First hole band in a continuum model of twisted bilayer MoSe₂ at 1.5°, with a 10 meV bias

Take a moiré period of 12.6 nm and a mass of 0.6 mₑ, rounded so that a wave p = (h, j), in reciprocal vectors 60° apart, costs 21|p|² = 21(h² + hj + j²) meV. Summing over g = (1, 0), (−1, 1), (0, −1), and with illustrative couplings, one valley's holes see −16 Σ cos(g·r + 108°) + 5 in layer 1 and −16 Σ cos(g·r − 108°) − 5 in layer 2. Tunnelling out of layer 2 multiplies by −6 Σ exp(iq·r), over q = (−1/3, −1/3), (2/3, −1/3), (−1/3, 2/3). Bloch vector k has p = k + G + K in layer 1 and k + G − K in layer 2, with K = (1/3, 1/3). G is any reciprocal vector. With bands E₁(k) ≤ E₂(k) ≤ …, bound the first one's width W and the gap Δ = min E₂ − max E₁, and test whether the band is topological.

Bounds not marked as approximate are rounded outwards (lower ones down, upper ones up), scaled squared distances up and margins down. Percentages and bounds on W and Δ come from the printed numbers.

The potential is at least −52 and the tunnelling at most 18 in norm, so H ≥ 21|p|² − 70. Using that on the waves beyond a cutoff, in the Schur complement, gives a lower matrix to set against Ritz's. At Γ and ±K, combine each wave with its turns by 120°, which takes (1, 0) to (−1, 1), and by 240°, weighted by 1, ωᵐ and ω²ᵐ, with ω = exp(2πi/3). H conserves this rotation index m, and the waves with |p|² ≤ 1/3 give these small matrices:

k | m | layer: diagonal entry | size of coupling | lowest level ≤ | with more waves
Γ | 0 | 1: 7 + 5 − 16 cos 108° ≈ 16.9443; 2: 7 − 5 − 16 cos 108° ≈ 6.9443 | 12 | −1.055 | [−4.581, −4.580]
Γ | 1 | 1: 7 + 5 − 16 cos 228° ≈ 22.706; 2: 7 − 5 − 16 cos 228° ≈ 12.706 | 6 | 9.896 | [−3.114, −3.113]
Γ | 2 | 1: 7 + 5 − 16 cos 348° ≈ −3.650; 2: 7 − 5 − 16 cos 348° ≈ −13.650 | 6 | −16.460 | [−24.028, −24.027]
K | 0 | 1: 7 + 5 − 16 cos 108° ≈ 16.944; 2: −5 | 6√3 | −9.140 | [−24.393, −24.392]
K | 1 | 1: 7 + 5 − 16 cos 348° ≈ −3.650 | – | −3.650 | [−14.216, −14.215]
K | 2 | 1: 7 + 5 − 16 cos 228° ≈ 22.7061 | – | 22.707 | [−0.530, −0.529]
−K | 0 | 1: 5; 2: 7 − 5 − 16 cos 108° ≈ 6.944 | 6√3 | −4.465 | [−15.157, −15.156]
−K | 1 | 2: 7 − 5 − 16 cos 348° ≈ −13.650 | – | −13.650 | [−23.928, −23.927]
−K | 2 | 2: 7 − 5 − 16 cos 228° ≈ 12.7061 | – | 12.707 | [−1.908, −1.907]

In the whole zone |k| ≤ 1/√3, and one lower matrix serves for all levels below −12 if the omitted waves lie higher:

waves | omitted waves at least | upper − lower for E₁ and E₂ at the corners
24 | 21(√(13/3) − 1/√3)² − 70 ≈ −22 | no bound
42 | 21(√(19/3) − 1/√3)² − 70 ≈ 9 | up to about 1.2
72 | 21(√(31/3) − 1/√3)² − 70 ≈ 76 | up to about 0.012
108 | 21(√(49/3) − 1/√3)² − 70 ≈ 182 | up to about 7.2×10⁻⁵

The rotations and a mirror with complex conjugation leave 1/6 of the zone, a triangle with corners Γ = (0, 0), K′ = (2/3, −1/3) and K = (1/3, 1/3) (K′ is equivalent to −K). Cut it into cells, and let μ ≤ E₁ be the lower matrix's least eigenvalue. For any point c, μ − 21|k − c|² is concave in k, so its least value at the corners bounds the whole cell. With rounded entries, four triangles give E₁ ≥ −25.553:

corners | μ there | c | 21 × squared distance to c | least difference
Γ, (1/3, −1/6), (1/6, 1/6) | −24.028, −24.028, −24.185 | (0.17, 0.01) | 0.645, 0.610, 0.505 | −24.690
(1/6, 1/6), (1/3, −1/6), K | −24.185, −24.028, −24.393 | (0.33, 0.1) | 0.425, 1.475, 1.160 | −25.553
(1/3, −1/6), (1/2, 0), K | −24.028, −24.154, −24.393 | (0.33, 0.1) | 1.475, 0.460, 1.160 | −25.553
(1/3, −1/6), K′, (1/2, 0) | −24.028, −23.928, −24.154 | (0.49, −0.15) | 0.577, 0.682, 0.507 | −24.661

From above, freeze each cell's lowest state at its centre. Its energy is convex in k, so the corners prove E₁ ≤ −22.567:

corners | frozen state's energy there
Γ, (1/3, −1/6), (1/6, 1/6) | −23.418, −23.457, −23.553
(1/6, 1/6), (1/3, −1/6), K | −24.010, −22.588, −23.131
(1/3, −1/6), (1/2, 0), K | −22.567, −23.975, −23.151
(1/3, −1/6), K′, (1/2, 0) | −23.431, −23.290, −23.510

E₂ is bounded from below like E₁, after adding to the lower matrix a large multiple of the projector on the centre's lowest state, which has rank one. Conversely, E₁ ≤ −24.39217 at K, E₁ ≥ −23.92711 at −K and E₂ ≤ −15.15644 at −K, so Δ ≤ 8.77067 and W ≥ 0.46506. The slack is the distance to that, as a share of it. Now bisect the worst cell repeatedly, each half keeping its parent's bound if that is better. Here the corner values and distances aren't rounded.

triangles, at most | min E₁ ≥ | max E₁ ≤ | min E₂ ≥ | W ≤ | slack | time
4 | −25.529 | −22.567 | −15.732 | 2.962 | 537% | 0.4 s
16 | −24.531 | −23.637 | −15.160 | 0.894 | 92% | 1.6 s
64 | −24.3922 | −23.9191 | −15.1565 | 0.4731 | 1.7% | 7.4 s
256 | −24.39220 | −23.92705 | −15.15647 | 0.46515 | 0.019% | 11 s

So 0.46506 ≤ W ≤ 0.46515 and 8.77058 ≤ Δ ≤ 8.77067 meV. The band is isolated, with Δ/W ≥ 18, and has m = 2, 0 and 1 at Γ, K and −K. Up to sign, their sum is the Chern number modulo 3, so that is a multiple of 3, perhaps zero.

As the bias (half of which is added to layer 1, and half taken from the last layer) varies from its 10 meV, these are the lowest state's m and the least margin by which it lies below the next:

bias | Γ | K | −K
0 | 2, by 2.4 | 0, by 0.58 | 0, by 0.58
5 | 2, by 5.4 | 0, by 5.3 | 1, by 4.1
15 | 2, by 14 | 0, by 14 | 1, by 13
40 | 2, by 21 | 0, by 25 | 1, by 21
80 | 2, by 22 | 0, by 26 | 1, by 22

So bands 1 and 2 touch at −K between 0 and 5.